A stack of three layers of electrons

Fermions with the Coulomb interaction fill parallel planes, each with density 1/(πr_s²) and a neutralizing background in that plane, with no tunnelling. In Hartree units, we bound the ground-state energy per particle, ε, for d = 4, 10 and 20.

Layer | Height z | Charge | r_s | Flavours | Principal masses
1 | 0 | −1 | 15 | 2 | 1, 5
2 | d | −1 | 10 | 2 | 1
3 | 3d | −1 | 8 | 4 | 1

Bounds on ε are rounded outwards (lower ones down, upper ones up). Gaps and the trial's gain come from the printed numbers.

A layer with ν flavours has kinetic energy at least t = 1/(ν m r_s²), and its Fermi sea has the exchange energy −8/(3π√ν r_s), with m the masses' geometric mean and exchange reduced by the ellipse. From above, each layer is independently a sea, a polarized sea or a crystal (a polarized determinant of Gaussians on a triangular lattice). Let x be its share of the particles.

Layer | Share x | t | Exchange | Best state | Kinetic | Potential
1 | 64/433 | 0.000994 | −0.0385 | crystal | 0.00631 | −0.06753
2 | 144/433 | 0.00500 | −0.0600 | crystal | 0.01731 | −0.09742
3 | 225/433 | 0.00391 | −0.0531 | crystal | 0.02243 | −0.11791
So Σxt = 0.00384 and ε ≤ −0.0853.

From below (Onsager, Lieb–Narnhofer), smear each charge of layer i, and its background, over a ball of radius Rᵢ, and let zᵢⱼ be the layers' distances. By Newton's theorem that can only lower repulsion. The smeared energy is positive, once the self-energies 3x/(5R) are added. A sheet's potential is −2πn|z|, so unsmearing the backgrounds costs xᵢ⟨|zᵢⱼ + h − h′| − zᵢⱼ⟩/r_s,j² for each ordered pair of layers, h and h′ being heights in their balls. Within a layer that's 18xR/(35r_s²). For hollow shells 3/5 and 18/35 become 1/2 and 2/3.

d = 4 | 1 | 2 | 3
R | 9.2 | 8.1 | 7.9
R/r_s | 0.61 | 0.81 | 0.99
self-energy | 0.00964 | 0.02463 | 0.03947
own background | 0.00311 | 0.01385 | 0.03299
The overlap 1–2 (9.2 + 8.1 > 4) costs 0.00450, 2–3 (8.1 + 7.9 > 8) costs 0.00215 and 1–3 (9.2 + 7.9 > 12) costs 0.00009. So ε ≥ 0.00384 − 0.07374 − 0.04995 − 0.00674, which certifies −0.1266.

d = 10 | 1 | 2 | 3
R | 11.9 | 10.1 | 8.6
R/r_s | 0.79 | 1.0 | 1.1
self-energy | 0.00745 | 0.01976 | 0.03625
own background | 0.00402 | 0.01727 | 0.03591
The overlap 1–2 (11.9 + 10.1 > 10) costs 0.00126. So ε ≥ 0.00384 − 0.06346 − 0.05720 − 0.00126, which certifies −0.1181.

d = 20 | 1 | 2 | 3
R | 15.7 | 10.7 | 8.6
R/r_s | 1.0 | 1.1 | 1.1
self-energy | 0.00565 | 0.01865 | 0.03625
own background | 0.00530 | 0.01830 | 0.03591
The overlap 1–2 (15.7 + 10.7 > 20) costs 0.00004. So ε ≥ 0.00384 − 0.06055 − 0.05951 − 0.00004, which certifies −0.1163.

ε ≥ | d = 4 | d = 10 | d = 20
equal shells | −0.1324 (R = 6.5) | −0.1239 (R = 7.6) | −0.1232 (R = 7.9)
unequal shells | −0.1321 | −0.1230 | −0.1210
unequal balls | −0.1266 | −0.1181 | −0.1163
best gap/0.0891, the trial's gain over Σxt | 46% | 37% | 35%